Quantum free energy of scalar vibrations on a two-dimensional net with coordination 4 and 6 at T = 1/4

The infinite net has sites A, B and C in each cell (r₁,r₂). The bonds are A–A(0,1), A–B, A–B(−1,0), A–B(−1,−1), A–C(0,−1), B–B(0,1), B–C, C–C(0,1) and their translates, where a bare letter means cell 0. Each site has one displacement u, with mass 1. Bonds have energy ½κ(u − u′)², with κ = 1 on every bond. With ħ and Boltzmann's constant 1, bound W, the excess of the quantum over the classical free energy per mode.

Bounds are rounded outwards (lower ones down, upper ones up), and the gaps between them come from the printed numbers.

W is the mean of g = T ln(sinh y/y), y = 2√x, over the eigenvalues x = ω² of D, the matrix of force constants. As a sum of T ln(1 + x/ν²) over Matsubara frequencies ν, g(x) has derivatives of alternating sign. The absolute entries of D map the site weights (2, 2, 1) to (23, 23, 10), at most 23/2 times as much, so x ≤ 23/2.

Summing the squares in a row of Dᵏ gives the diagonal of D²ᵏ.
At A and B, D²: 6² + 6×1² = 42; D⁴: 42² + 12² + 2×11² + 3×10² + 2×3² + 4×2² + 8×1² = 2492; D⁶: 316² + 124² + 2×106² + 90² + 2×85² + 50² + 45² + 34² + 2×32² + 29² + 4×15² + 2×14² + 13² + 12² + 2×6² + 3×4² + 7×3² + 2² + 8×1² = 170624.
At C, D²: 4² + 4×1² = 20; D⁴: 20² + 2×10² + 2×8² + 2×3² + 2×2² + 6×1² = 760; D⁶: 116² + 2×90² + 2×58² + 2×45² + 2×29² + 2×13² + 4×12² + 2×6² + 2×4² + 4×3² + 10×1² = 43180.

For k = 0, 1, …, the moments mₖ = ⟨xᵏ⟩ begin 1, 16/3, 104/3, 748/3, 5744/3, 46196/3, 384428/3, 3282988/3. The means of (23/2 − x)xᵏ begin 37/6, 80/3, 448/3, 2858/3, 6620, 48942.

A Gauss, Radau or Lobatto rule replaces the spectrum by a few weighted nodes with the same moments up to order K, fixing none, one or both ends of x's range as nodes. The others are the roots of a polynomial that is orthogonal under the weight which vanishes at those ends. The rule integrates a Hermite interpolant of g, whose remainder has one sign, so rules with a node at 0 give lower bounds and the others upper bounds.
K = 1: Lobatto gives (37/69) g(0) + (32/69) g(23/2), so W ≥ 0.484.
   Gauss gives g(16/3), so W ≤ 0.599.
K = 2: Radau gives (7/39) g(0) + (32/39) g(13/2), so W ≥ 0.569.
   Radau gives 0.8594 g(160/37) + (224/1593) g(23/2) ≈ 0.4384 + 0.1468, so W ≤ 0.586.
K = 3: Lobatto gives (59/483) g(0) + 0.8071 g(28/5) + (96/1357) g(23/2) ≈ 0 + 0.5014 + 0.0738, so W ≥ 0.5752.
   Gauss, from the roots of 14x² − 145x + 288, gives 0.46904 g(2.6793) + 0.53096 g(7.6778) ≈ 0.1634 + 0.4163, so W ≤ 0.5797.
K = 4: Radau, from the roots of 8x² − 98x + 263, gives (53/789) g(0) + 0.554665 g((49 − 3√33)/8) + 0.3782 g((49 + 3√33)/8) ≈ 0 + 0.2647 + 0.3131, so W ≥ 0.5778.
   Radau, from the roots of 1888x² − 17033x + 27936, gives 0.3561 g(2.155) + 0.61282 g(6.8670) + 0.03112 g(23/2) ≈ 0.1035 + 0.4430 + 0.0325, so W ≤ 0.5790.
K = 5: Lobatto, from the roots of 6984x² − 77104x + 182279, gives 0.0529008 g(0) + 0.463331 g(3.42926) + 0.467679 g(7.61083) + 0.0160889 g(23/2) ≈ 0 + 0.19698 + 0.36437 + 0.01679, so W ≥ 0.57814.
   Gauss, from the roots of 477x³ − 7322x² + 30997x − 30420, gives 0.20464 g(1.4050) + 0.536835 g(5.17640) + 0.258527 g(8.76870) ≈ 0.041213 + 0.314301 + 0.223012, so W ≤ 0.57853.
K = 6: Radau, from the roots of 7605x³ − 132498x² + 687263x − 1003123, gives 0.03470 g(0) + 0.287847 g(2.46616) + 0.480492 g(5.91684) + 0.196965 g(9.03948) ≈ 0 + 0.093644 + 0.311077 + 0.173627, so W ≥ 0.57834.
   Radau, from the roots of 665347x³ − 9386598x² + 35779513x − 30201452, gives 0.165639 g(1.17746) + 0.4947851 g(4.662998) + 0.3322391 g(8.267362) + 0.007337 g(23/2) ≈ 0.028537 + 0.267492 + 0.274774 + 0.007658, so W ≤ 0.57847.

Gaps are relative to the last row's midpoint, W ≈ 0.578, and K = 9 is skipped.
K | W ≥ | W ≤ | gap/W
6 | 0.57834 | 0.57847 | 0.022%
7 | 0.578375 | 0.578414 | 0.0067%
8 | 0.578396 | 0.578408 | 0.0021%
10 | 0.5784009 | 0.5784023 | 0.00024%
11 | 0.57840124 | 0.57840173 | 8.5×10⁻⁵%
These rules and 20 exact moments took 0.06 s. The Wigner–Kirkwood series begins 8/9 − 104/135 + 11968/8505 − 45952/14175 ≈ −1.716, with growing terms from the second on. At K = 8, knowing only x ≤ 23 gives W ≤ 0.578411, and having no ceiling W ≤ 0.578414, which multiply the gap by 1.3 and 1.5.

Doubling the mass of every A changes the moments to 1, 13/3, 143/6, 448/3, 8137/8, …, and K = 11 then gives 0.49128742 ≤ W′ ≤ 0.49128773. The reduced isotopic partition-function ratio r per A has ln r = 3(W − W′)/T, so 1.0453621 ≤ ln r ≤ 1.0453718, where Bigeleisen and Mayer's first-order formula gives 2.00.